A one-dimensional cluster ABCD with contact forces

The real line holds one particle A of mass 1, one particle B of mass 4, one particle C of mass 2 and one particle D of mass 4. H = Σpᵢ²/2mᵢ + Σgᵢⱼδ(xᵢ − xⱼ) over six pairs (ħ = 1), where g(AB) = 0, g(AC) = 0, g(AD) = −1, g(BC) = −1, g(BD) = −2 and g(CD) = −4. Is ABCD stable, and where is the bottom E of its spectrum?

Decimal bounds, including those on the margin of stability, are rounded outwards (lower ones down, upper ones up). Percentages come from the printed bounds.

A pair of reduced mass μ has the cusp exp(−κ|x|), with κ = −μg: κ(AB) = 0 × 4/5 = 0, κ(AC) = 0 × 2/3 = 0, κ(AD) = 1 × 4/5 = 4/5, κ(BC) = 1 × 4/3 = 4/3, κ(BD) = 2 × 2 = 4 and κ(CD) = 4 × 4/3 = 16/3. So AD is bound at −½ × 4/5 × 1 = −2/5, BC is bound at −½ × 4/3 × 1 = −2/3, BD is bound at −½ × 4 × 2 = −4 and CD is bound at −½ × 16/3 × 4 = −32/3.

Hall–Post: the internal kinetic energy is the sum of the pairs' relative ones with weights (mᵢ + mⱼ)/11, and each weight divides that pair's energy. That gives E ≥ −(2/5)/(5/11) − (2/3)/(6/11) − 4/(8/11) − (32/3)/(6/11) = −12221/450 ≥ −27.1578.

Barta: E is at least the least Hψ/ψ of any positive ψ. The product ψ of the six cusps cancels every δ, and decays in each gap at the rate a = Σκ of the pairs spanning it. With vᵢ = −∂ᵢ ln ψ/mᵢ, the twelve orderings up to reflection have
ordering | a | v | Hψ/ψ = −Σ½mv² | probability, rounded to sum to 1
ABCD | 4/5, 92/15, 152/15 | −4/5, −4/3, −2, 38/15 | −932/45 | 0.1252
ABDC | 4/5, 92/15, 20/3 | −4/5, −4/3, −2/15, 10/3 | −676/45 | 0.1902
ACBD | 4/5, 112/15, 152/15 | −4/5, −10/3, −2/3, 38/15 | −1132/45 | 0.1028
ACDB | 4/5, 112/15, 16/3 | −4/5, −10/3, 8/15, 4/3 | −140/9 | 0.1953
ADBC | 4/5, 28/3, 20/3 | −4/5, −32/15, 2/3, 10/3 | −964/45 | 0.1250
ADCB | 4/5, 28/3, 16/3 | −4/5, −32/15, 2, 4/3 | −764/45 | 0.1563
BACD | 16/3, 92/15, 152/15 | −4/3, −4/5, −2, 38/15 | −932/45 | 0.0188
BADC | 16/3, 92/15, 20/3 | −4/3, −4/5, −2/15, 10/3 | −676/45 | 0.0285
BCAD | 16/3, 28/3, 152/15 | −4/3, −2, −4/5, 38/15 | −932/45 | 0.0123
BDAC | 16/3, 112/15, 20/3 | −4/3, −8/15, 4/5, 10/3 | −140/9 | 0.0234
CABD | 20/3, 112/15, 152/15 | −10/3, −4/5, −2/3, 38/15 | −1132/45 | 0.0123
CBAD | 20/3, 28/3, 152/15 | −10/3, −2/3, −4/5, 38/15 | −1132/45 | 0.0099
The least value, in ACBD, CABD and CBAD, proves E ≥ −1132/45 ≥ −25.1556. The probabilities go as 1/Πa, and averaging with their unrounded values gives E ≤ −92/5 = −18.4000.

The v need not be a gradient. Squaring ∂ᵢ + mᵢvᵢ proves E ≥ −max Σ½mv² whenever the separation speeds of two neighbours, before and after their exchange, add up to at least −2g: 0 for AB, 0 for AC, 2 for AD, 2 for BC, 4 for BD and 8 for CD. The optimum rounds to this, with v reversed and negated in mirror images.
ordering | v | Σ½mv²
ABCD | −0.82, −1.35, −1.72, 2.41 | 18.5558
ABDC | −0.89, −1.48, −0.15, 3.72 | 18.66025
ACBD | −0.78, −2.89, −0.52, 2.17 | 18.6149
ACDB | −0.94, −3.53, 0.35, 1.66 | 18.6589
ADBC | −0.93, −1.98, 0.69, 3.07 | 18.65035
ADCB | −1.03, −2.22, 1.9, 1.52 | 18.61805
BACD | −1.36, −0.83, −1.7, 2.42 | 18.64645
BADC | −1.47, −0.88, −0.16, 3.72 | 18.5986
BCAD | −1.4, −1.64, −0.77, 2.42 | 18.61885
BDAC | −1.66, −0.34, 0.94, 3.53 | 18.6451
CABD | −2.9, −0.79, −0.51, 2.17 | 18.66005
CBAD | −2.81, −0.57, −0.85, 2.2 | 18.58715
In ABDC, for instance, AB has −0.59 + 0.59 = 0 with BADC, BD has 1.33 + 2.67 = 4 with ADBC and DC has 3.87 + 4.13 = 8 with ABCD. Hence E ≥ −18.66025.

For an upper bound, let the rate in a gap depend freely on the two groups that it separates: a = 0.89 for A–BCD, 6 for B–ACD, 6.9 for C–ABD, 9.7 for D–ABC, 6.4 for AB–CD, 7.5 for AC–BD and 9.5 for AD–BC.
ordering | probability, rounded to sum to 1 | v | Σ½mv² | contacts Σga
ABCD | 0.1332 | −0.89, −1.3775, −1.65, 2.425 | 18.67 | −6.4 − 38.8 = −45.2
ABDC | 0.1873 | −0.89, −1.3775, −0.125, 3.45 | 16.12 | −12.8 − 27.6 = −40.4
ACBD | 0.1137 | −0.89, −3.305, −0.55, 2.425 | 23.69 | −7.5 − 19.4 = −26.9
ACDB | 0.1838 | −0.89, −3.305, 0.375, 1.5 | 16.10 | −30 − 12 = −42
ADBC | 0.1262 | −0.89, −2.1525, 0.65, 3.45 | 22.41 | −0.89 − 19 − 6.9 = −26.79
ADCB | 0.1451 | −0.89, −2.1525, 1.75, 1.5 | 17.23 | −0.89 − 38 − 6 = −44.89
BACD | 0.0197 | −1.5, −0.4, −1.65, 2.425 | 19.06 | −38.8
BADC | 0.0278 | −1.5, −0.4, −0.125, 3.45 | 16.51 | −6.4 − 27.6 = −34
BCAD | 0.0133 | −1.5, −1.75, −0.2, 2.425 | 19.34 | −6 − 9.7 = −15.7
BDAC | 0.0237 | −1.5, −0.375, 0.6, 3.45 | 16.86 | −12 − 7.5 = −19.5
CABD | 0.0146 | −3.45, −0.6, −0.55, 2.425 | 24.45 | −19.4
CBAD | 0.0116 | −3.45, −0.65, −0.2, 2.425 | 24.53 | −6.9 − 9.7 = −16.6
The unrounded entries give E ≤ −18.4954, and sums of 3, 8 and 24 such functions give −18.5126, −18.5422 and −18.5508 (0.85 s).

Against E ≤ −18.5508, relative gaps are 46% for Hall–Post, 36% for Barta and 0.42% for the unrounded v, whose bound is −18.6289 (20 ms). Uncertified, the optimum's multipliers (and the trial state) give probability 0.177 (0.183) to ABDC, 0.169 (0.178) to ACDB and 0.137 (0.142) to ADCB, the trial state's three likeliest orderings, while ⟨δ⟩ is 0.77 (0.78) for AB, 0.78 (0.79) for AC, 0.90 (0.87) for AD, 3.52 (3.58) for BC, 4.95 (4.90) for BD and 5.73 (5.71) for CD.

The same bound on the fragments gives thresholds of at least −18.1782 for A + BCD, at least −11.0941 for B + ACD, −32/3 for AB + CD, at least −4.4397 for C + ABD, −4 for AC + BD, −16/15 for AD + BC and at least −0.6667 for D + ABC. So ABCD is stable, by at least 0.3726, or about 2.0% of |E|.